Two coupled potential curves

(a) A particle on the line with two internal states has H = −d²/dx² + [[V₁, C], [C, V₂]] (ħ²/2m = 1), with V₁ = x² + x, V₂ = 9x² − 2x + 1 and C = 2x. Enclose its lowest energy E₀.
(b) As in (a), with V₂ = 9x² − 2x + 2.
(c) As in (a), with V₂ = 9x² − 2x + 4.

Bounds are rounded outwards (lower ones down, upper ones up). Gaps and percentages come from the rounded numbers as printed.

(a) Each channel obeys −d²/dx² ≥ W′ − W² with a W of its own. So with Uᵢ = Vᵢ + Wᵢ′ − Wᵢ², H ≥ E if U₁ > E and (U₁ − E)(U₂ − E) ≥ C² everywhere.

Take W₁ = W₂ = 7x/8 + 3/8, and E = 1/4. Then
  U₁ − E = 15x²/64 + 11x/32 + 31/64 = (15/64)(x + 11/15)² + 43/120
  U₂ − E = 527x²/64 − 85x/32 + 95/64
  (U₁ − E)(U₂ − E) − C² = 7905x⁴/4096 + 2261x³/1024 − 1181x²/2048 − 795x/1024 + 2945/4096 = (7905/4096)(x² + 266x/465 − 1/3)² + (31/38400)(x − 25)² + 15399x²/198400
so E₀ ≥ 1/4 = 0.25.

Upper bound. Put exp(−a(x − bᵢ)²/2) in channel i, with overlap exp(−a(b₁ − b₂)²/4). For a = 1, b₁ = −1/2 and b₂ = −1, the channels' energies are 1/2 + 1/2 − 1/4 = 3/4 and 1/2 + 9/2 + 12 = 17, and their coupling is −3e^(−1/16)/2. So E₀ ≤ 71/8 − √((65/8)² + 9e^(−1/8)/4) < 0.63.

So 0.25 ≤ E₀ ≤ 0.63, a gap of 37% of the height above the lower adiabatic curve's minimum (1.04). Numerically (uncertified) E₀ ≈ 0.554. On the same scale the lower bound misses it by 29%, and the upper by 7.3%.

(b) Take W₁ = 5x/6 + 1/2 and W₂ = 2x/3, and E = 1/3. Then
  U₁ − E = 11x²/36 + x/6 + 1/4 = (1/36)(x + 3)² + 5x²/18
  U₂ − E = 77x²/9 − 2x + 7/3
  (U₁ − E)(U₂ − E) − C² = 847x⁴/324 + 22x³/27 − 40x²/27 − x/9 + 7/12 = (847/324)(x² + 12x/77 − 3/10)² + (89/3780)(x + 252/89)² + 51037/320400
so E₀ ≥ 1/3 > 0.33.

For a = 1, b₁ = −1/2 and b₂ = −1, the channels' energies are 1/2 + 1/2 − 1/4 = 3/4 and 1/2 + 9/2 + 13 = 18, and their coupling is −3e^(−1/16)/2. So E₀ ≤ 75/8 − √((69/8)² + 9e^(−1/8)/4) < 0.64.

So 0.33 ≤ E₀ ≤ 0.64, a gap of 30% of the height above the lower adiabatic curve's minimum (1.02). Numerically (uncertified) E₀ ≈ 0.568. On the same scale the lower bound misses it by 23%, and the upper by 7.1%.

(c) Take W₁ = 7x/8 + 1/2 and W₂ = 3x/4 + 1/8, and E = 5/12. Then
  U₁ − E = 15x²/64 + x/8 + 5/24 = (15/64)(x + 4/15)² + 23/120
  U₂ − E = 135x²/16 − 35x/16 + 829/192
  (U₁ − E)(U₂ − E) − C² = 2025x⁴/1024 + 555x³/1024 − 6159x²/4096 + 43x/512 + 4145/4608 = (2025/1024)(x² + 37x/270 − 2/5)² + (95/2304)(x + 693/190)² + 30281/875520
so E₀ ≥ 5/12 > 0.416.

For a = 1, b₁ = −1/2 and b₂ = −1, the channels' energies are 1/2 + 1/2 − 1/4 = 3/4 and 1/2 + 9/2 + 15 = 20, and their coupling is −3e^(−1/16)/2. So E₀ ≤ 83/8 − √((77/8)² + 9e^(−1/8)/4) < 0.648.

So 0.416 ≤ E₀ ≤ 0.648, a gap of 23% of the height above the lower adiabatic curve's minimum (0.997). Numerically (uncertified) E₀ ≈ 0.5914. On the same scale the lower bound misses it by 18%, and the upper by 5.7%.